The vertical singlet–triplet gap of indole, by partitioning

Indole, C₈H₇N, has the SMILES c1ccc2[nH]ccc2c1, whose order numbers its heavy atoms. It is held planar, with these (y, z) in Å: C1 (−0.72, −2.09), C2 (0.69, −2.09), C3 (1.41, −0.90), C4 (0.69, 0.29), N5 (1.12, 1.60), C6 (0.02, 2.45), C7 (−1.13, 1.70), C8 (−0.73, 0.32), C9 (−1.43, −0.90). Hydrogens lie on the outer bisectors, with C–H = 1.09 Å and N–H = 1.01 Å. Ĥ is the Coulomb Hamiltonian of 8 of its 10 valence π electrons (54 electrons in all are frozen) in 8 orbitals: π₂² π₃² π₄² π₅² of Hartree–Fock (RHF) in 6-31G, and the 4 virtual π combinations closest to the STO-3G space. Its rounded integrals define a finite-basis problem, not the continuum one. Energies are in mEh, with totals counted from E(RHF) = −361.334 Eh. The Fock levels are π₂ −461 (22% on C1), π₃ −382 (27% on C7), π₄ −299 (29% on C1), π₅ −279, π₆ 209, π₇ 261, π₈ 337 (32% on C7) and π₉ 481 (21% on C8). Percentages are uncertified weights of orbitals on atoms and, below, of vectors in excitations i → a of the RHF determinant (only the largest are listed). The active orbitals are then relaxed to minimize the mean energy of the two states below (CASSCF), and keep their names.

Bound G = E(triplet) − E(singlet) between the lowest states of each spin in these orbitals (labels in Cs), from growing sets of perturbatively selected configurations. Bounds are rounded outwards. Widths are taken from the printed bounds; other table entries, intermediate steps and diagnostics use unrounded values.

As an exception, the bounds on G come from the printed bounds on the two energies. The Ritz bound U is rounded up.

Each set starts from the heaviest configuration in its spin's lowest state, as found by an untimed diagonalization. The kept configurations give a Ritz bound U, with residual r. Replacing Ĥ's block among the others by anything smaller gives a lower bound, as a small Schur complement. Two choices are a flat floor q, and a scaled diagonal U + κ(D − U), with D each configuration's mean energy. The best q and κ are found from that whole block, and proved by Cholesky factorizations. For small r, the scaled bound is usually about U − e₂/κ, where e₂ = Σr²/(D − U) is the second-order correction.

The singlet (1764 ¹A′ states) starts from RHF's occupations. Its largest second-order terms are 10.9 (π₄ π₅ → π₆ π₇), 7.21 (π₄² → π₇²) and 6.78 (π₃ π₅ → π₆ π₈). With a residual norm of 244.18 and q = 100, the flat bound is 50.85 − √(49.15² + 244.18²) ≈ −198.3.
kept | ms | U | ‖r‖ | q | flat bound | e₂ | κ | scaled bound | state that limits κ
1 | 17000 | 1.8 | 244 | 100 | −198.3 | 81.3 | 0.21 | −175.4 | 37% π₄ → π₆
7 | 17000 | −28.9 | 215 | 102 | −196.5 | 51.5 | 0.26 | −160.8 | 35% π₄ → π₆
28 | 21000 | −58.9 | 157 | 108 | −164.4 | 23.3 | 0.31 | −125.2 | 34% π₄ → π₆
107 | 22000 | −78.4 | 91.0 | 169 | −122.1 | 5.87 | 0.46 | −93.1 | 24% π₄ → π₆
312 | 7600 | −83.2 | 55.8 | 259 | −94.8 | 1.96 | 0.53 | −87.4 | 1.7% π₄² π₅² → π₆² π₇ π₈
798 | 8600 | −85.16 | 24.3 | 288 | −87.16 | 0.329 | 0.64 | −85.73 | 2.1% π₂ π₃² → π₈ π₉²
With 312 kept, the scaled bound is 1.9 under the uncertified −85.533, and the flat one 9.3. Plain U − e₂ is no bound: with 1 kept it gives −79.5, above that −85.533.

The triplet (2352 ³A′ states) starts from π₅ → π₆. Left outside is a state that is 29% π₄ → π₇, too low for a useful κ. With a residual norm of 244.67 and q = 89, the flat bound is 128.45 − √(39.45² + 244.67²) ≈ −119.4.
kept | ms | U | ‖r‖ | q | flat bound | e₂ | κ | scaled bound | state that limits κ
1 | 33000 | 168.0 | 245 | 89 | −119.4 | – | – | – | 29% π₄ → π₇
7 | 71000 | 136.7 | 234 | 96 | −126.0 | – | – | – | 59% π₄ → π₆
39 | 38000 | 96.0 | 185 | 101 | −115.1 | 40.7 | 0.02 | −107.2 | 55% π₄ → π₆
131 | 26000 | 69.8 | 135 | 235 | −31.4 | 17.6 | 0.36 | 17.4 | 27% π₂ → π₆
401 | 46000 | 54.3 | 81.1 | 289 | 3.4 | 4.95 | 0.48 | 42.0 | 23% π₄² → π₆ π₇
1066 | 20000 | 49.5 | 40.0 | 583 | 45.9 | 1.03 | 0.63 | 47.6 | 3.8% π₄ π₅² → π₈ π₉²
With 401 kept, the scaled bound is 6.3 under the uncertified 48.263, and the flat one 45. Plain U − e₂ is no bound: with 39 kept it gives 55.3, above that 48.263. Ignoring the signs outside the kept 401, as Gershgorin's discs do, would cut κ from 0.48 to −1.40.

Row by row, with the better lower bound, G lies in [−121.2, 343.4], [−97.1, 297.5], [−48.3, 221.2], [95.8, 162.9], [125.2, 141.7] and [132.76, 135.23]. The last is [3.612, 3.680] eV, with a width of 1.8% of the uncertified |G| = 133.8 mEh. In this space the singlet is lower, as row 4 is the first to show.